Stability against breakup of α α p̄ K⁻ μ⁻

Five point charges move in continuous three-dimensional space, with H = Σ pᵢ²/2mᵢ + Σᵢ<ⱼ qᵢqⱼ/rᵢⱼ and ħ = 1. Particles 1 to 5 are α, α, p̄, K⁻, μ⁻, with charges +2, +2, −1, −1, −1 and masses 35.28, 35.28, 8.88, 4.672, 1 in muon masses, so that energies are in muonic hartree. Only Coulomb forces act, and nothing decays. E is the bottom of the spectrum, at zero total momentum, with identical particles symmetric in space. Labels such as 13 name groups of particles. Is there a bound state, and by how much?

All bounds are rounded outwards (lower ones down, upper ones up), with T and the required −V rounded up. Percentages come from the printed numbers and, except the first trial function's, are rounded down.

By the HVZ theorem the continuum starts at the lowest breakup into two fragments. A trial energy proves binding only against lower bounds on those. A fragment with no attraction counts as 0, and a pair with attraction −g/r and ν = 1/mᵢ + 1/mⱼ has −g²/(2ν). Triples are bounded below by a verified local energy (Barta) or by their pairs, and quadruples by a splitting into triples. Upper bounds come from Gaussians or from their own breakups. Rounded outwards:
13 (α p̄), 23: g = 2, ν = 1/35.28 + 1/8.88, energy [−14.1887, −14.1886]
14 (α K⁻), 24: g = 2, ν = 1/35.28 + 1/4.672, energy [−8.2514, −8.2513]
15 (α μ⁻), 25: g = 2, ν = 1/35.28 + 1, energy [−1.9449, −1.9448]
123 (α α p̄): [−14.2092, −14.1886], not shown to be below its pair 13
124 (α α K⁻): [−8.2644, −8.2513], not shown to be below its pair 14
125 (α α μ⁻): [−1.9476, −1.9448], not shown to be below its pair 15
134 (α p̄ K⁻), 234: [−16.9540, −16.9143], at least 19% below its pair 13
135 (α p̄ μ⁻), 235: [−14.7128, −14.6860], at least 3.5% below its pair 13
145 (α K⁻ μ⁻), 245: [−8.7852, −8.7665], at least 6.2% below its pair 14
1234 (α α p̄ K⁻): [−22.8984, −22.4400]
1235 (α α p̄ μ⁻): [−16.7375, −16.1335]
1245 (α α K⁻ μ⁻): [−10.5046, −10.1961]
1345 (α p̄ K⁻ μ⁻), 2345: [−17.0161, −16.9143]

The breakups, up to symmetry, are:
fragments | their charges | energy
145 + 23 | 0, +1 | [−22.9739, −22.9551]
135 + 24 | 0, +1 | [−22.9642, −22.9373]
1234 + 5 | +2, −1 | [−22.8984, −22.4400]
134 + 25 | 0, +1 | [−18.8989, −18.8591]
1345 + 2 | −1, +2 | [−17.0161, −16.9143]
1235 + 4 | +2, −1 | [−16.7375, −16.1335]
123 + 45 | +3, −2 | [−14.2092, −14.1886]
1245 + 3 | +2, −1 | [−10.5046, −10.1961]
124 + 35 | +3, −2 | [−8.2644, −8.2513]
125 + 34 | +3, −2 | [−1.9476, −1.9448]
345 + 12 | −3, +4 | 0
The threshold is in [−22.9739, −22.9551].

A first trial function is exp(−Σ aᵢⱼrᵢⱼ²), with a₁₃ = a₂₃ = 12, a₁₄ = a₂₄ = 7.1, a₁₅ = a₂₅ = 0.50 and the rest zero. Its kinetic energy is (3/2)Σaν ≈ (3/2)(2 × 12 × 0.1410 + 2 × 7.1 × 0.2424 + 2 × 0.50 × 1.028) ≈ 11.78. Each ⟨1/r⟩ is √(8/(πΩ)), where Ω is the pair's resistance in a network of conductances aᵢⱼ: Ω₁₂ = 0.1020, Ω₁₃ = Ω₂₃ = 0.06718, Ω₁₄ = Ω₂₄ = 0.09593, Ω₁₅ = Ω₂₅ = 1.026, Ω₃₄ = 0.1121, Ω₃₅ = 1.042, Ω₄₅ = 1.070. The potential energy is 4 × 4.997 − 4 × 6.157 − 4 × 5.152 − 4 × 1.575 + 4.766 + 1.563 + 1.543 ≈ −23.68. The total, about −11.90, is 48% short of −22.9739.

Sums of such Gaussians, symmetrized and with every aᵢⱼ locally optimized as a random search adds terms, under a growing cap on their widths, give in ball arithmetic the upper bounds U. Margins are relative, and rounded down.
Gaussians | U | margin below −22.9739 | below −22.9551 (no proof) | seconds
1 | −19.45 | −15.4% | −15.3% | 0.09
4 | −22.43 | −2.37% | −2.29% | 0.5
12 | −22.85 | −0.540% | −0.458% | 1.7
35 | −22.9309 | −0.188% | −0.106% | 3.6
100 | −23.0101 | 0.157% | 0.239% | 9.2
300 | −23.0212 | 0.205% | 0.287% | 45

U first passes −22.9739 with 100 Gaussians. The system is bound, by at least 0.0473. A separate splitting of H into triples gives E ≥ −27.175, so the binding energy is at most 4.22.

In the last trial state (⟨1/r⟩ is rounded so as to raise the energy, and ⟨r⟩ is uncertified):
pairs | qᵢqⱼ | ⟨1/r⟩ | ⟨r⟩ | ⟨r⟩ of the pair alone
12 | +4 | 0.45503 | 2.39 | –
13, 23 | −2 | 7.3189 | 1.25 | 0.106
14, 24 | −2 | 4.3436 | 1.29 | 0.182
15, 25 | −2 | 0.81745 | 1.85 | 0.771
34 | +1 | 0.45515 | 2.39 | –
35 | +1 | 0.77525 | 1.91 | –
45 | +1 | 0.82721 | 1.81 | –
Its potential energy is thus V ≤ −46.042, and its kinetic energy is found to be T ≤ 67.707/m₁ + 67.707/m₂ + 100.60/m₃ + 33.895/m₄ + 0.59971/m₅. For other masses the same state, best dilated, gives E ≤ −V²/(4T). That proves binding if it's below each breakup whose fragments don't have opposite charges, since a 1/r tail binds any that do. For a fragment of three or more, lighter particles keep the lower bound, and ones f times as heavy at worst multiply it by f. For example:
change | T | E ≤ | those breakups ≥ | verdict
m₁ × 0.97 | 23.082 | −22.960 | −22.974 (145 + 23) | undecided
m₁ × 1.03 | 22.966 | −23.076 | −23.406 (135 + 24) | undecided
m₃ × 0.97 | 23.373 | −22.674 | −22.965 (135 + 24) | undecided
m₃ × 1.03 | 22.692 | −23.354 | −23.406 (135 + 24) | undecided
m₄ × 0.97 | 23.247 | −22.797 | −22.974 (13 + 245) | undecided
m₄ × 1.03 | 22.811 | −23.232 | −23.238 (13 + 245) | undecided
m₅ × 0.97 | 23.041 | −23.001 | −22.974 (13 + 245) | bound
m₅ × 1.03 | 23.005 | −23.037 | −23.406 (135 + 24) | undecided
m₁ and m₂ × 0.97 | 23.141 | −22.901 | −22.935 (135 + 24) | undecided
m₁ and m₂ × 1.03 | 22.910 | −23.132 | −23.434 (135 + 24) | undecided
At the original masses it's enough that −V ≥ 45.996 > √(4 × 23.022 × 22.9739). The repulsions add up to at most 3.878 and can only raise thresholds, so they could all be 1.1% stronger.